Lower bounds from smaller clusters, for d π⁺ μ⁻ μ⁻

Four point charges move in continuous three-dimensional space, with H = Σ pᵢ²/2mᵢ + Σᵢ<ⱼ qᵢqⱼ/rᵢⱼ and ħ = 1. Particles 1 to 4 are d, π⁺, μ⁻, μ⁻, with charges +1, +1, −1, −1 and masses 17.75, 1.321, 1, 1 in muon masses, so that energies are in muonic hartree. Only Coulomb forces act, and nothing decays. E is the bottom of the spectrum, at zero total momentum, with identical particles symmetric in space. Labels such as 13 name groups of particles. Bound E by splitting H.

Bounds are rounded outwards (lower ones down, upper ones up), with the hydrogen molecules' inverse masses and each ν in the sums over pairs rounded down. Gaps, and percentages of them, come from the printed numbers.

If H is split into pieces, E is at least the sum of their ground energies. An attraction −g/r with kinetic energy νk²/2, where the momentum k is conjugate to the separation, has the ground energy −g²/(2ν). An isolated pair has ν = 1/mᵢ + 1/mⱼ:
attracting pairs | g | ν | energy alone
13, 14 | 1 | 1/17.75 + 1 | −0.4733
23, 24 | 1 | 1/1.321 + 1 | −0.2846

Drop the repulsions (12, 34) and divide each particle's kinetic energy equally among its attractions. Rounded down, the pairs get ν₁₃ = ν₁₄ = 0.5281; ν₂₃ = ν₂₄ = 0.8785, so E ≥ −½[2 × 1/0.5281 + 2 × 1/0.8785] ≥ −3.0319. Better, particle 1 gives 0.5 to 13 and 0.5 to 14; 2 gives 0.5 to 23 and 0.5 to 24; 3 gives 0.68 to 13 and 0.32 to 23; 4 gives 0.68 to 14 and 0.32 to 24. Then ν₁₃ = ν₁₄ = 0.7081; ν₂₃ = ν₂₄ = 0.6985, and E ≥ −½[2 × 1/0.7081 + 2 × 1/0.6985] ≥ −2.8439.

At zero total momentum p₁ can be eliminated, and any combination Σcₙpₙ with cⱼ − cᵢ = 1 (and c₁ = 0) is conjugate to the separation of i and j. A semidefinite program picks
k₁₃ = 0.278p₂ + p₃ + 0.095p₄, ν₁₃ = 0.832
k₁₄ = 0.278p₂ + 0.095p₃ + p₄, ν₁₄ = 0.832
k₂₃ = −0.565p₂ + 0.435p₃ − 0.11p₄, ν₂₃ = 1.072
k₂₄ = −0.565p₂ − 0.11p₃ + 0.435p₄, ν₂₄ = 1.072
To three decimals, Σνk² is 0.813p₂² + 1.055p₃² + 1.055p₄² + 0.113p₂·p₃ + 0.113p₂·p₄ + 0.111p₃·p₄, and twice the kinetic energy is 0.813p₂² + 1.056p₃² + 1.056p₄² + 0.113p₂·p₃ + 0.113p₂·p₄ + 0.113p₃·p₄. Unrounded, the latter minus the former is positive semidefinite. So E ≥ −½[2 × 1/0.832 + 2 × 1/1.072] ≥ −2.1348.

A triple can also keep part of a repulsion. Each takes a positive part of the kinetic form, which fixes its three ν (rounded here, with their shares of the isolated values; the rest of each is spent in triples that lack that pair). Its energy is at least inf (hφ)/φ for its Hamiltonian h and any φ > 0 (Barta). Here log φ is a polynomial of 255 terms in compactified distances, and Bernstein expansions verify the infimum. With optimized shares:
134: potential −0.6/r₁₃ − 0.6/r₁₄ + 0.65/r₃₄, with ν₁₃ = 0.5306 (50%), ν₁₄ = 0.5306 (50%), ν₃₄ = 0.6259 (31%). Its pair 13 alone would have −0.3392, and the triple is above −0.34315.
234: potential −0.34/r₂₃ − 0.34/r₂₄ + 0.35/r₃₄, with ν₂₃ = 0.5262 (30%), ν₂₄ = 0.5262 (30%), ν₃₄ = 0.0244 (1.2%). Its pair 23 alone would have −0.1098, and the triple is above −0.12344.
123 (and likewise 124): potential −0.4/r₁₃ − 0.66/r₂₃ + 0.5/r₁₂, with ν₁₃ = 0.4965 (47%), ν₂₃ = 0.9832 (56%), ν₁₂ = 0.1190 (15%). Its pair 23 alone would have −0.2215, and the triple is above −0.22647.
So E ≥ −0.34315 − 0.12344 − 2 × 0.22647 ≥ −0.9196.

Alternatively, keep all six forces. At each distance R of its nuclei, a hydrogen molecule's electrons lie above the clamped curve W(R), which includes 1/R and is bounded below separately. Let −ε(s) be the resulting lower bound on the nuclear motion sk²/2 + W, so that ε(0) = 1.1746. Let 3 and 4 play the molecule's electrons, with an inverse mass of at least a = 1, and keep only the relative motion of 1 and 2, whose inverse masses, rounded down, add up to ν = 0.81333. Scaling gives s = ν/a ≥ 0.81, and E ≥ −ε/a = −1.0118/1 ≥ −1.0118. Better, give a share θ of the whole potential to this molecule, with a = 0.9988, and the rest to a second, of opposite charges, in which 1 and 2 play the electrons, with inverse mass b = 0.05633. What is left lets the nuclei vibrate with s = (0.81333 − 2b)/a ≥ 0.7 and (2 − 2a)/b ≥ 0.042. So E ≥ −1.0118θ²/a − 1.1168(1 − θ)²/b, whose maximum, near θ = 0.951, is at least −0.9638. The value ε = 1.0118 isn't set by the well, but is all that is proved about W beyond R = 170.

From above, 200 correlated Gaussians give E ≤ −0.7955, in ball arithmetic. Relative to that energy:
pieces | E ≥ | gap | seconds
pairs, equal shares | −3.0319 | 281% | –
pairs, tuned shares | −2.8439 | 257% | –
pairs, mixed momenta | −2.1348 | 168% | 0.02
triples | −0.9196 | 16% | 49
one hydrogen molecule | −1.0118 | 27% | –
two hydrogen molecules | −0.9638 | 21% | –
Thus −0.9196 ≤ E ≤ −0.7955, from the row for triples. Triples close 91% of the gap that pairs leave.

The rest is uncertified. The triples' own trial energies add up to −0.9109, so up to about 7.0% of their gap comes from bounding them, and the rest from the splitting. With the repulsions dropped, the best triples would give about −2.06. In the Gaussian state the repulsion is 0.363 (12) and 0.364 (34), or 54% of the pairs' gap of 1.3393. Each triple's mean in that state exceeds its bound. The last column is the loss, relative to |E|, of the best splitting without that triple and its copies.
triple | mean | excess, over all copies | loss without it
134 | −0.30542 | 0.03773 | 24%
234 | −0.08923 | 0.03421 | 14%
123 (×2) | −0.20045 | 0.05204 | 67%

The relaxations' optimal ⟨1/r⟩, beside the Gaussian state's:
pairs | coupling | pairs' optimum | triples' optimum | Gaussians
12 | +1 | dropped | 0.34 | 0.363
13, 14 | −1 | 1.20 | 0.71 | 0.696
23, 24 | −1 | 0.933 | 0.50 | 0.463
34 | +1 | dropped | 0.28 | 0.364